Closed-walk bounds for the Γ-matrix Kitaev model on a 1/3-depleted triangular lattice, K = (1, 3, 3, 3)

Spins 3/2, each with five anticommuting Hermitian matrices Γ that square to 1, sit on an infinite triangular lattice with 1/3 of its sites removed. Its 2D cell has eight sites (A1 to A4, B1 to B4), and B3(0,1) is B3 shifted by (0,1) cells. Each cell's 14 bonds form four symmetry classes:
class 1, K₁ = 1: A1–B2, A2–B4, A3–B1, A4–B3 (making dimers)
class 2, K₂ = 3: A1–A3, A2–A4 (making dimers)
class 3, K₃ = 3: A1–B1, A2–B3, A3–B2, A4–B4 (making dimers)
class 4, K₄ = 3: A1–B3(0,1), A2–B1, A3–B4(1,0), A4–B2(−1,−1) (making dimers)
A site uses a different Γ for each of its bonds in H = Σ K ΓᵢΓⱼ. Bound the ground-state energy per site, e, without assuming a flux sector.

Bounds are rounded outwards (lower ones down, upper ones up), and any percentage after “over” down. Gaps come from the printed bounds.

Kitaev's mapping turns H into free Majorana fermions with conserved bond signs uᵢⱼ = −uⱼᵢ = ±1. For the best signs, e = −⟨|ε|⟩/2, averaged over the eigenvalues ε of Mᵢⱼ = iKuᵢⱼ. Row sums show |ε| ≤ 10. The moments μₙ = ⟨εⁿ⟩ count closed walks, and odd loops cancel against their reverses. Let w₁, w₂ be the mean product of iu around these loops, from −1 (π flux) to 1:
w₁: A1–B1–A3–B2, two squares a cell
w₂: A1–B1–A2–B4–A3(−1,0)–B2(−1,0)–A4(0,1)–B3(0,1), two octagons a cell
With ΣK² = 28 at A1 and 19 at B1,
  μ₂ = 47/2
  μ₄ = 1883/2 + 18w₁
  μ₆ = 43336 + 1755w₁
  μ₈ = 4250711/2 + 131652w₁ + 2916w₂

Cauchy–Schwarz gives e ≥ −√μ₂/2 ≥ −2.4239. An even polynomial that touches t = |ε| from above at 3 and 7 uses more:
  53361 + 9223t² − 137t⁴ + t⁶ − 42000t = (t − 3)²(t − 7)²(121 + 20t + t²) ≥ 0.
Averaging gives 42000⟨|ε|⟩ ≤ 184452 − 711w₁, which is at most 185163, at w₁ = −1. So e ≥ −61721/28000 > −2.2044.

For a trial sector, take u = 1 along each bond as listed, but −1 on A1–B2, A2–B4 and A1–A3, repeated in every cell. Then w₁ = −1 and w₂ = −1, and this sector has μ₄ = 1847/2 and μ₆ = 41581. Hölder's inequality gives e ≤ −√(μ₂³/μ₄)/2 ≤ −1.8743, and polynomials under |ε| of degree 8, 12, 16 and 60 give −2.0328, −2.0975, −2.1132 and −2.1384. An uncertified band sum is −2.1407.

Any even polynomial above |ε| on [0, 10] bounds e from below once every loop is given its worst flux. A linear program picks one of each degree, and Sturm's theorem checks it. The last two columns describe the uncertified optimum, and like the gap they use the loop relations.
degree | loop types | e ≥ | with loop relations | relative gap to −2.1384 | touches at t | w₁, w₂
2 | 0 | −2.4239 | −2.4239 | 13% | 4.8 | –
4 | 1 | −2.3286 | −2.3286 | 8.9% | 4.3, 10.0 | −1
6 | 1 | −2.2013 | −2.2013 | 2.9% | 2.7, 6.8 | −1
8 | 2 | −2.1899 | −2.1899 | 2.4% | 2.5, 6.6, 10.0 | −1, −1
10 | 9 | −2.1700 | −2.1700 | 1.5% | 2.1, 5.6, 7.3 | −1, −1
12 | 20 | −2.1673 | −2.1673 | 1.4% | 2.0, 5.4, 7.2, 10.0 | −1, −1
14 | 49 | −2.1607 | −2.1583 | 0.93% | 1.7, 3.9, 6.3, 7.5 | −1, −1
16 | 193 | −2.1602 | −2.1565 | 0.85% | 1.6, 3.7, 6.2, 7.5, 10.0 | −1, −1
The 4876 loop relations at degree 16 are among the linear inequalities that follow when two loops' signs fix that of a third.

The best lower bound is the table's entry for degree 16 with loop relations, from a separate polynomial that isn't printed. So −2.1565 ≤ e ≤ −2.1384. At degree 16 with the loop relations, w₁ ≥ 0.49 would force e ≥ −2.1383, so over 25% of those squares have π flux. The 0.0181 between the bounds is too wide for this energy argument to fix the sign of w₁ or w₂.